A ladder of bounds on the lowest ¹A′, ³A′ and ³A″ levels of LiHeH⁴⁺ (isosceles triangle with apex angle 90°, R = 0.8 bohr)

Two electrons move in the continuum around fixed nuclei: Li and H are each a distance R from He, at an angle of 90°, where R = 0.8. In atomic units Ĥ = h₁ + h₂ + 1/r₁₂, with h = −∇²/2 − 3/r_Li − 2/r_He − 1/r_H. Energies omit the nuclear repulsion, 2/0.8 + 6/0.8 + 3/1.1314 ≈ 12.652. The point group is Cs, with Li at (0.42, 0, 0), He at (−0.34, −0.25, 0) and H at (−0.59, 0.51, 0). In each of the sectors ¹A′ (totally symmetric), ³A′ and ³A″ (transforming like z), the levels are E₀ ≤ E₁ ≤ …, with each multiplet counted once. Enclose E₀.

Bounds are rounded outwards (lower ones and ρ down, upper ones up). Percentage gaps come from the printed numbers.

The simplest bound unites the centres. With the hydrogen-like g_A = −∇²/2 − 6/r_A, h = (1/2)g_Li + (1/3)g_He + (1/6)g_H, so dropping the repulsion and filling each g's shells gives at least −36 for singlets (1s²) and −22.5 for triplets (1s 2s). The states of h below −0.85 are counted by the eigenvalues above 1 of its Birman–Schwinger kernel. Expanding that in 1950 Sturmians, with a bound on the rest, shows that eigenvalue number 31 is at most 0.951, so there are only 30: 20×a′ + 10×a″. Gaussian orbitals |i⟩ approximate those, and 6×a′ + 3×a″ more allow for correlation. Bounds on their residuals prove h ≥ Σ eᵢ|i⟩⟨i| − 0.85(1 − P), where P projects on all 39. These are the main ones used below, with their radius about the centre of charge, their mean inverse distance from each kind of centre (which shows where they sit) and their e:

orbital | √⟨r²⟩ | ⟨1/r_Li⟩ | ⟨1/r_He⟩ | ⟨1/r_H⟩ | e
1a′ | 0.613 | 2.73 | 1.69 | 1.04 | −8.229
2a′ | 0.858 | 1.67 | 1.93 | 1.26 | −5.187
3a′ | 1.12 | 1.02 | 1.15 | 1.29 | −3.828
1a″ | 1.19 | 1.04 | 1.00 | 0.84 | −3.492
4a′ | 1.6 | 0.91 | 0.79 | 0.63 | −2.917
5a′ | 1.9 | 0.77 | 0.76 | 0.80 | −2.218
2a″ | 1.9 | 0.66 | 0.65 | 0.64 | −1.993
3a″ | 2.0 | 0.59 | 0.60 | 0.58 | −1.880
4a″ | 2.6 | 0.52 | 0.51 | 0.46 | −1.694

¹A′ has 26·27/2 (a′⊗a′) + 13·14/2 (a″⊗a″) = 442 configurations. ³A′ has 26·25/2 (a′⊗a′) + 13·12/2 (a″⊗a″) = 403 configurations. ³A″ has 26·13 (a′⊗a″) = 338 configurations. Without repulsion a configuration has its bare energy, the sum of its e. A state with an electron outside P is only known to lie above −8.229 − 0.85 = −9.079, a ceiling on every bound from these orbitals. Bazley's projection restores part of the repulsion: by Cauchy–Schwarz, 1/r₁₂ is at least the operator that is (Q r₁₂ Q)⁻¹ on a set Q of configurations and 0 elsewhere, so that replacement lowers every level.

Alone in Q, a configuration is lifted by 1/⟨r₁₂⟩, which is less than its true ⟨1/r₁₂⟩, while the others stay at their bare energies. The lowest few are:

sector | configuration | bare | ⟨r₁₂⟩ | bare + 1/⟨r₁₂⟩ | ⟨1/r₁₂⟩
¹A′ | (1a′)² | −8.229 − 8.229 = −16.458 | 0.7414 | −15.11 | 1.80
¹A′ | 1a′ 2a′ | −8.229 − 5.187 = −13.416 | 0.8408 | −12.23 | 1.66
¹A′ | 1a′ 3a′ | −8.229 − 3.828 = −12.057 | 1.129 | −11.17 | 1.15
¹A′ | 1a′ 4a′ | −8.229 − 2.917 = −11.146 | 1.565 | −10.51 | 0.885
³A′ | 1a′ 2a′ | −8.229 − 5.187 = −13.416 | 1.135 | −12.53 | 1.01
³A′ | 1a′ 3a′ | −8.229 − 3.828 = −12.057 | 1.272 | −11.27 | 0.917
³A′ | 1a′ 4a′ | −8.229 − 2.917 = −11.146 | 1.605 | −10.52 | 0.729
³A′ | 1a′ 5a′ | −8.229 − 2.218 = −10.447 | 1.873 | −9.91 | 0.651
³A″ | 1a′ 1a″ | −8.229 − 3.492 = −11.721 | 1.294 | −10.95 | 0.908
³A″ | 1a′ 2a″ | −8.229 − 1.993 = −10.222 | 1.867 | −9.69 | 0.637
³A″ | 1a′ 3a″ | −8.229 − 1.880 = −10.109 | 1.978 | −9.60 | 0.591
³A″ | 1a′ 4a″ | −8.229 − 1.694 = −9.923 | 2.534 | −9.53 | 0.490

With Q made of all configurations of the lowest orbitals (28 s in all), each sector's first two levels are bounded as follows:

orbitals | size of Q in ¹A′ | E₀ ≥ | E₁ ≥ | size of Q in ³A′ | E₀ ≥ | E₁ ≥ | size of Q in ³A″ | E₀ ≥ | E₁ ≥
1 | 1 | −15.110 | −13.416 | 0 | −13.416 | −12.057 | 0 | −11.721 | −10.222
2 | 3 | −15.064 | −12.190 | 1 | −12.535 | −12.057 | 0 | −11.721 | −10.222
3 | 6 | −15.056 | −12.187 | 3 | −12.535 | −11.270 | 0 | −11.721 | −10.222
4 | 7 | −15.051 | −12.187 | 3 | −12.535 | −11.270 | 3 | −10.948 | −10.222
6 | 16 | −15.015 | −12.152 | 10 | −12.511 | −11.257 | 5 | −10.939 | −10.222
9 | 31 | −15.012 | −12.133 | 22 | −12.503 | −11.254 | 14 | −10.933 | −10.109
13 | 55 | −15.007 | −12.132 | 42 | −12.502 | −11.235 | 36 | −10.912 | −9.681
30 | 265 | −14.991 | −12.115 | 235 | −12.492 | −11.226 | 200 | −10.903 | −9.664
34 | 331 | −14.979 | −12.074 | 297 | −12.478 | −11.220 | 264 | −10.897 | −9.649
39 | 442 | −14.881 | −11.987 | 403 | −12.444 | −11.186 | 338 | −10.865 | −9.646

For a normalized ψ of K symmetrized correlated Gaussians, λ = ⟨Ĥ⟩ is an upper bound and r = (Ĥ − λ)ψ is the residual. If λ < ρ ≤ E₁, then (Ĥ − E₀)(Ĥ − ρ) ≥ 0, which gives Temple's E₀ ≥ λ − ‖r‖²/(ρ − λ). Even with half its kinetic energy, h is certified to stay above −12.9. So with T the electrons' kinetic energy and any s > 0, Ĥ + c ≥ (T + s)/2 for c = 25.8 + s/2. Dividing the product by Ĥ + c discounts the residual's short wavelengths, and gives the weighted bound E₀ ≥ λ − μ(ρ + c)/(ρ − λ) for a certified μ ≥ 2⟨r|(T + s)⁻¹|r⟩. Both norms are rounded up far enough to cover the rounding of λ.

¹A′ has ρ = −11.987, s = 5 and c = 28.3:

K | λ | ‖r‖² | μ | Temple's bound | weighted bound | seconds
4 | −14.633 | 26.6 | 0.258 | −24.7 | −16.224 | 0.2
8 | −14.727 | 18.9 | 0.105 | −21.63 | −15.353 | 0.5
16 | −14.764 | 10.7 | 0.0267 | −18.62 | −14.921 | 1.0
32 | −14.7742 | 6.15 | 0.00545 | −16.99 | −14.8061 | 2.2
64 | −14.77612 | 2.65 | 0.000706 | −15.727 | −14.78025 | 5.3
128 | −14.776370 | 0.901 | 7.26×10⁻⁵ | −15.100 | −14.776795 | 15
256 | −14.7763941 | 0.417 | 8.84×10⁻⁶ | −14.926 | −14.7764458 | 55

In the last row ρ − λ = 2.7893941, so the weighted bound subtracts 8.84×10⁻⁶·16.313/2.7893941 ≤ 0.0000517.

³A′ has ρ = −11.186, s = 5 and c = 28.3:

K | λ | ‖r‖² | μ | Temple's bound | weighted bound | seconds
4 | −12.190 | 26.3 | 0.322 | −38.4 | −17.679 | 0.2
8 | −12.342 | 21.3 | 0.150 | −30.8 | −14.563 | 0.5
16 | −12.401 | 12.0 | 0.0368 | −22.28 | −12.920 | 0.9
32 | −12.416 | 6.11 | 0.00853 | −17.39 | −12.535 | 1.7
64 | −12.4195 | 2.83 | 0.00120 | −14.72 | −12.4362 | 5.1
128 | −12.41999 | 1.24 | 0.000143 | −13.43 | −12.42198 | 15
256 | −12.420041 | 0.483 | 2.08×10⁻⁵ | −12.812 | −12.420330 | 53

In the last row ρ − λ = 1.234041, so the weighted bound subtracts 2.08×10⁻⁵·17.114/1.234041 ≤ 0.000289.

³A″ has ρ = −9.646, s = 5 and c = 28.3:

K | λ | ‖r‖² | μ | Temple's bound | weighted bound | seconds
4 | −10.727 | 16.9 | 0.190 | −26.4 | −14.006 | 0.3
8 | −10.817 | 9.74 | 0.0521 | −19.14 | −11.647 | 0.7
16 | −10.841 | 5.96 | 0.0142 | −15.83 | −11.063 | 1.6
32 | −10.8472 | 3.04 | 0.00303 | −13.38 | −10.8943 | 3.5
64 | −10.8483 | 1.66 | 0.000687 | −12.23 | −10.8590 | 8.2
128 | −10.84857 | 0.700 | 0.000162 | −11.431 | −10.85109 | 24
256 | −10.848626 | 0.287 | 4.41×10⁻⁵ | −11.088 | −10.849311 | 76

In the last row ρ − λ = 1.202626, so the weighted bound subtracts 4.41×10⁻⁵·18.654/1.202626 ≤ 0.000685.

Here are the lower bounds together. In brackets is each one's gap to the best upper bound, relative to the ionization energy (the ion's ground energy, from a separate trial function, less this level's upper bound: −8.225 + 14.776 = 6.551 for ¹A′, −8.225 + 12.420 = 4.195 for ³A′, −8.225 + 10.848 = 2.623 for ³A″).

method | ¹A′ | ³A′ | ³A″
united centres | −36 (324%) | −22.5 (240%) | −22.5 (444%)
bare | −16.458 (26%) | −13.416 (24%) | −11.721 (33%)
Bazley, one configuration | −15.110 (5.1%) | −12.535 (2.7%) | −10.949 (3.8%)
Bazley, 39 orbitals | −14.881 (1.6%) | −12.444 (0.57%) | −10.865 (0.62%)
Temple | −14.926 (2.3%) | −12.812 (9.3%) | −11.088 (9.1%)
weighted | −14.7764458 (0.00079%) | −12.420330 (0.0069%) | −10.849311 (0.026%)
E₀ ∈ | [−14.7764458, −14.7763941] | [−12.420330, −12.420041] | [−10.849311, −10.848626]

³A′ − ¹A′ is in [2.3560641, 2.3564048], and the first row whose bound on ³A′ proves that order is "bare". ³A″ − ¹A′ is in [3.9270831, 3.9278198], and the first row whose bound on ³A″ proves that order is "bare". Adding at least 12.651 for the centres puts ¹A′ above −2.126, at least 5.096 above separated ground-state Li⁺ + He²⁺ + H⁺ (at most −(3 − 5/16)² ≤ −7.222, by a screened 1s² trial function). Adding at least 12.651 for the centres puts ³A′ above 0.230, at least 6.730 above separated ground-state Li²⁺ + He⁺ + H⁺ (−9/2 − 2 = −6.5). The lowest triplet is ³A′, as the same methods give ³A″ ≥ −10.849311. The last trial functions have these means, which are not bounds (Σ runs over the electrons, and equivalent centres are averaged):

state | kinetic energy | r₁₂ | 1/r₁₂ | Σ1/r_Li | Σ1/r_He | Σ1/r_H
¹A′ | 7.671 | 0.836 | 1.557 | 5.003 | 3.425 | 2.145
³A′ | 8.748 | 1.19 | 0.962 | 4.282 | 3.488 | 2.309
³A″ | 6.272 | 1.42 | 0.829 | 3.631 | 2.606 | 1.844